Is there a bond in the 4fσ state of BeLi⁶⁺?

An electron in ℝ³ has H = −½Δ − 4/r_A − 3/r_B in atomic units, with A and B fixed R apart. In ξ = (r_A+r_B)/R and η = (r_B−r_A)/R, the level that becomes 4f in the united atom, 4fσ, has axial angular momentum m = 0, no node in ξ and 3 nodes in η. With its energy E(R), does W = E + 12/R have a well, or dip under its limit at infinite R?

Bounds are rounded outwards (lower ones down, upper ones up), with distances after "good to" rounded up. The percentage and the limit on t come from the printed numbers, and are rounded down.

1sσ, 2pσ, 3dσ and 4fσ never cross, so at large R they end at −8 (n = 1 on A), −9/2 (n = 1 on B), −2 (n = 2 on A) and −9/8 (n = 2 on B), 4fσ with parabolic numbers n₁ = 0, n₂ = 1. There W ≈ −9/8 + 8/R − 4/R² − 8/(3R³) (uncertified), which repels at long range through the charges 4 and 2 of the fragments.

With E = −2p²/R², 2r_Ar_B(H−E) is the sum of X = −∂(ξ²−1)∂ + p²(ξ²−1) − 7Rξ on ξ > 1 and Y = −∂(1−η²)∂ + p²(1−η²) − Rη on |η| < 1. X's lowest eigenvalue α and Y's fourth β grow with p and cancel at the level, so 4fσ lies above a trial energy exactly when α + β > 0 there. On Laguerre and Legendre series, X and Y are diagonal plus a sum of squares. Dropping the squares beyond a cut gives exact floors under α and β, and zeroing the coefficients beyond it gives ceilings. At R = 6.1, cuts at N Laguerre and L Legendre terms give:
N | L | W ≥ | W ≤ | above −9/8?
2 | 5 | −1.00 | 0.18 | yes
2 | 7 | −0.07 | 0.05 | yes
2 | 9 | 0.02 | 0.04 | yes

By the virial theorem the product RE falls as R grows, with slope −⟨−½Δ⟩. So a floor under E at R keeps W ≥ −9/8 inwards as far as (RE + 12)/(−9/8). From R = 60:
E(60) ≥ −1.2, so RW ≥ 60×(−1.2) + 12 = −60, good to 53.4.
E(53.4) ≥ −1.21, so RW ≥ 53.4×(−1.21) + 12 = −52.614, good to 46.8.
E(46.8) ≥ −1.22, so RW ≥ 46.8×(−1.22) + 12 = −45.096, good to 40.1.
E(40.1) ≥ −1.23, so RW ≥ 40.1×(−1.23) + 12 = −37.323, good to 33.2.
E(33.2) ≥ −1.25, so RW ≥ 33.2×(−1.25) + 12 = −29.5, good to 26.3.
E(26.3) ≥ −1.29, so RW ≥ 26.3×(−1.29) + 12 = −21.927, good to 19.5.
E(19.5) ≥ −1.35, so RW ≥ 19.5×(−1.35) + 12 = −14.325, good to 12.8.
E(12.8) ≥ −1.47, so RW ≥ 12.8×(−1.47) + 12 = −6.816, good to 6.1.
E(6.1) ≥ −1.94, so RW ≥ 6.1×(−1.94) + 12 = 0.166, which isn't negative.
These 9 steps (60 ms) prove W ≥ −9/8 for all R ≤ 60. They exclude neither a well above −9/8 nor one beyond 60. The 8/R alone would allow steps of 8/(9/8) ≈ 7.11; the first is 6.6, and the shortest but the last 6.6.

At R = 6.1, E ≤ −1.931 lies at least 0.806 under −9/8, which is at least 40.9% of the repulsion 12/6.1. Multiplying both charges by t and dividing R by t multiplies E by t² and the repulsion by t³, so 4fσ would dip under its limit for t < 0.409.